A bulk donor with Rashba coupling

In effective atomic units, H = ½p² + 1.5(σ_xp_y − σ_yp_x) − 1/r, with Pauli matrices σ. Enclose E, the lowest level with J_z = L_z + σ_z/2 = 5/2 and even parity in z, in the 3D continuum.

Bounds are rounded outwards (lower ones down, upper ones up). Gaps and percentages come from the printed numbers.

Without the attraction, H₀ has the lowest band ½p² − √((1.5p_y)² + (1.5p_x)²). Its minimum is at |p| = 1.5, where the energy is E₀ = −1.5²/2 = −1.125.

Absorbing the coupling into a matrix gauge field costs at most (2.25 + 2.25)/2, so the diamagnetic inequality gives E ≥ −0.5 − 2.25 = −2.75. Giving 0.09p² to the attraction puts its lowest level in this sector, n = 3, at −(1/18)/0.18. Then the band of H₀ − 0.09p² starts at −1.5²/1.64 = −225/164. Together, E ≥ −1.6806. From above, the trial function r² e^(−λr) with nℓ, m, spin = 3d, 2, ↑ has ⟨H⟩ = 0.5λ² − (1/3)λ, and λ = 0.33 gives E ≤ −0.0555.

To prove E ≥ ε, show that H − ε has no negative eigenvalue. For a share t of the kinetic energy, write H − ε = [t(p² + λ²)/2 − 1/r] + W. The bracket is diagonal in the Sturmians, which are Coulomb functions with the common exponent λ and ⟨1/r⟩ = 1. Its entries are tλn − 1, with n = radial nodes + ℓ + 1, so only the first few are negative. If W ≥ 0, then W ≥ WP(PWP)⁻¹PW for any projector P (Aronszajn), and with P on a few Sturmians that leaves a finite matrix. For one function φ, with w = ⟨s, Wφ⟩ on each Sturmian s, the determinant changes sign, so that one negative eigenvalue is lifted, if ⟨φ, Wφ⟩ + Σw²/(tλn − 1) < 0. Sturmians left out of a table have w = 0.

Take t = 0.16, λ = 1.8 and ε = −1.6. Then the band of H₀ − 0.08p² starts at −1.5²/1.68 = −75/56. That is at least ε + tλ²/2 = −1.3408, so W ≥ 0. For the single Sturmian φ with nℓ, m, spin = 3d, 2, ↑,
  Wφ = [4.536/r − 0.02 + 1.5(σ_xp_y − σ_yp_x)]φ.
The table has each operator's element between s and φ at λ = 1. By scaling, w is their sum with the weights −0.02/1.8 ≈ −0.011111 and 1.5, plus 4.536 for s = φ.
s (nℓ, m, spin) | overlap | σ_xp_y − σ_yp_x | w | tλn − 1 | w²/(tλn − 1)
3d, 2, ↑ | 3 | 0 | 4.503 | −0.136 | −149.1
4d, 2, ↑ | −√6/2 | 0 | 0.01361 | 0.152 | 0.0012
4f, 3, ↓ | 0 | −3 | −4.500 | 0.152 | 133.2
The last column and ⟨φ, Wφ⟩ = 4.503 add up to −11 < 0. That lifts the bracket's only negative entry, so E ≥ −1.6.

Now P takes all Sturmians with n ≤ N. The upper bound is Rayleigh–Ritz's in the same shells, with its own λ, and both are checked in interval arithmetic.
N | functions | λ | t | lower | upper | gap/binding | seconds, given λ
3 | 1 | 1.8 | 0.16 | −1.60 | 0.0 | 5.1 | 0.008
4 | 3 | 1.8 | 0.141 | −1.55 | −1.26 | 0.92 | 0.009
5 | 6 | 1.7 | 0.136 | −1.506 | −1.33 | 0.56 | 0.009
7 | 15 | 1.7 | 0.122 | −1.461 | −1.417 | 0.14 | 0.01
9 | 28 | 1.7 | 0.117 | −1.4457 | −1.4358 | 0.031 | 0.01
12 | 55 | 1.7 | 0.116 | −1.44138 | −1.44053 | 0.0027 | 0.02
16 | 105 | 1.7 | 0.116 | −1.440978 | −1.440948 | 9.5e-5 | 0.03
22 | 210 | 1.7 | 0.116 | −1.44096457 | −1.44096442 | 4.7e-7 | 0.07
The binding energy obeys 0.31596442 ≤ E₀ − E ≤ 0.31596457, and relative gaps use its lower end. The earlier lower bounds fall short of the best upper one by 414% (diamagnetic inequality), 76% (shared kinetic energy) and 50% (one-function projection).

Perturbation theory from −1/18 adds −6.75 (ℓ = 3) at second order. Its total, −6.81, is below the best lower bound by 1700% of the binding energy.

Keeping only the lowest angular momenta, at N = 16 and the same λ, with t searched afresh:
max ℓ | its weight in ψ at N = 22 (uncertified) | lower | upper
2 | 0.3911 | −1.61 | 0.0
3 | 0.4075 | −1.534 | −1.33
4 | 0.0917 | −1.496 | −1.375
5 | 0.0674 | −1.470 | −1.420
6 | 0.0210 | −1.456 | −1.428

The best Ritz function's moments (uncertified), with the first trial's in brackets, are ⟨1/r⟩ ≈ 0.425 (0.110), ⟨r⟩ ≈ 2.69 (10.6), ⟨σ_xp_y − σ_yp_x⟩ ≈ −1.64 (0) and ⟨σ_z⟩ ≈ 0.0184 (1.00).

Varying a factor on the coupling:
factor | E₀ | binding at least | at most
0.3 | −0.10125 | 0.14400 | 0.14401
0.7 | −0.55125 | 0.24952 | 0.24953
1 | −1.125 | 0.31596 | 0.31597
1.4 | −2.205 | 0.39278 | 0.39279

The sector's lowest level of H + g(σ_xp_y − σ_yp_x) is concave in g, and its slope is the mean ⟨σ_xp_y − σ_yp_x⟩. So the chords between lower bounds at ±g and E ≤ −1.44096442 enclose that mean.
g | lower at g | lower at −g | mean ≥ | ≤
0.4 | −2.17344836 | −0.86236279 | −1.84 | −1.44
0.04 | −1.50726454 | −1.37620392 | −1.658 | −1.619
0.005 | −1.44916786 | −1.43278537 | −1.6407 | −1.6358